Is there a gap in a qutrit chain with the moves 02 ↔ 10 and 12 ↔ 21 ↔ 22?

Each site of an infinite chain has the states |0⟩, |1⟩, |2⟩, and H = Σhᵢ, where hᵢ acts on 2 consecutive sites as 3P₁ + 3P₂ + P₃, with orthogonal projectors on
P₁: |02⟩ − 3|10⟩
P₂: |12⟩ − 2|21⟩ − |22⟩
P₃: |20⟩
Bound Δ, the infimum of the positive spectrum over all finite defects and domain walls between zero-energy states.

All bounds are rounded outwards (lower ones down, upper ones up). The percentage width comes from the printed bounds, as does the percentage after “at least”, which is rounded down.

The moves conserve the count N(1) + N(2). Up to period 3, the repeating patterns on which no term acts are 0 and 1.

Upper bounds. H maps a finite defect in such patterns only to other shapes and positions of it, and any positive level among these is at least Δ (z is the Bloch phase per step, tried at ±1). A search of hundreds of defects for low levels gave these examples:
- …000 201 000…, …000 1001 000…, …000 2002 000… and …000 10002 000… form a closed class, which stays in place. On it 10H = [[40,−9,−9,0], [−9,54,0,−9], [−9,0,26,−9], [0,−9,−9,40]]. Here the lowest level is (20 − √130)/5 ≤ 1.720.
- …000 1 000… and …000 2 000… form a closed class, which stays in place. On it 10H = [[27,−9], [−9,13]]. Here the lowest level is (20 − √130)/10 ≤ 0.8599.
- …111 2 111… reaches more than 1000 shapes. Keeping 3, 10, 40, 200, 1000 of them, always adding the narrowest neighbour (widths up to 3, 5, 7, 9, 11), and minimizing ⟨H²⟩/⟨H⟩, which ignores zero modes, gives Δ ≤ 0.529, 0.398, 0.308, 0.261, 0.235, the last at z = 1.

On 3 sites, h₁+h₂ splits the strings on which it acts into connected classes:
002 010: [[3,−9], [−9,27]]/10, eigenvalues 0, 3
012 021 022 101 102 110: [[5,−10,−5,0,0,0], [−10,23,10,−9,0,0], [−5,10,8,0,−9,0], [0,−9,0,27,0,0], [0,0,−9,0,30,−9], [0,0,0,0,−9,27]]/10, characteristic polynomial x²(500x⁴ − 6000x³ + 26220x² − 49320x + 33723), eigenvalues 0 (×2), 1.94, 2.34, 3.66, 4.06
020 100: [[13,−9], [−9,27]]/10, characteristic polynomial 10x² − 40x + 27, eigenvalues (20 − √130)/10, (20 + √130)/10
112 121 122 211 212 221 222: [[1,−2,−1,0,0,0,0], [−2,5,2,−2,0,−1,0], [−1,2,2,0,−2,0,−1], [0,−2,0,4,0,2,0], [0,0,−2,0,5,−2,1], [0,−1,0,2,−2,5,2], [0,0,−1,0,1,2,2]]/2, characteristic polynomial x³(2x² − 12x + 17)(x² − 6x + 7), eigenvalues 0 (×3), 3 − √2, (6 − √2)/2, (6 + √2)/2, 3 + √2
120 202 210 220: [[15,0,−10,−5], [0,13,−9,0], [−10,−9,47,10], [−5,0,10,15]]/10, characteristic polynomial (x − 1)(10x³ − 80x² + 153x − 80), eigenvalues 0.894, 1, 1.64, 5.47
200 (and 1 more with this spectrum): 1

A short certificate, checked exactly, is M = {h₁,h₂} + ΣᵢΣ_P aᵢ(P) g(P) Pᵢ ≥ 0, where h = Σg(P) P:
projector | g | a₁, a₂ | g − Σa
P₁ | 3 | 1.6, 1.23 | 0.17
P₂ | 3 | 1.4, 1.43 | 0.17
P₃ | 1 | 0.4, 0.43 | 0.17
The anticommutators have total weight 1 at distance 1, as in H², and farther terms commute and have products ≥ 0. So the translates of M add up to at most H² − 0.17H, and Δ ≥ 0.17.

Lower bounds. Let εₘ be the least nonzero level of m consecutive terms with open ends. Terms more than 1 apart commute, so their products are ≥ 0, and ‖h‖ ≤ 3. Squaring the block and adding its translates, as Knabe did, then gives Δ ≥ (mεₘ − 3)/(m − 1), which no length below makes positive. Gosset and Mozgunov's weights j(m + 1 − j) on the terms give (28/27)(ε₆ − 9/28) at m = 6. More flexibly, a semidefinite program makes Σᵢⱼhᵢhⱼ/(m − |i − j|) − γΣhᵢ/m + Y⊗1 − 1⊗Y ≥ 0 on the block, where Y acts on the excited states of m − 1 terms, within each class of strings that they connect. Over all translates Y cancels and only distant products are missing, so H² ≥ γH and Δ ≥ γ.
m | largest matrix | εₘ ≥ | in the class of | Gosset–Mozgunov | unknowns in Y | γ | seconds
2 | 7 | 0.8598 | 020 | none | 3 | 0.171 | 0.03
3 | 16 | 0.7952 | 0120 | none | 36 | 0.171 | 0.08
4 | 48 | 0.7117 | 11112 | 0.132 | 340 | 0.171 | 0.5
5 | 128 | 0.5505 | 111112 | 0.133 | 2844 | 0.171 | 6
6 | 320 | 0.4516 | 1111112 | 0.134 | – | not run | 0.3

What mattered at m = 4. Each version of that inequality is limited by a worst block state (uncertified), whose products at distance 0, 1, … add up to about the best γ, in units of its energy. With Y = 0 it has 14, 36, 36, 14% of its energy on successive terms, whereas Y forces equal shares.
version | % of its energy in the leading parts of h | products by distance | γ
Y = 0 | P₂: 100 | 3.000, −3.051, ≈0, ≈0 | none
no products beyond distance 1 | P₂: 100 | 3.000, −2.828 | 0.171
full | P₂: 100 | 3.000, −2.828, ≈0, ≈0 | 0.171

So 0.171 ≤ Δ ≤ 0.235, a width of 27% of the upper bound. The level ε₆ exceeds Δ by at least 92%.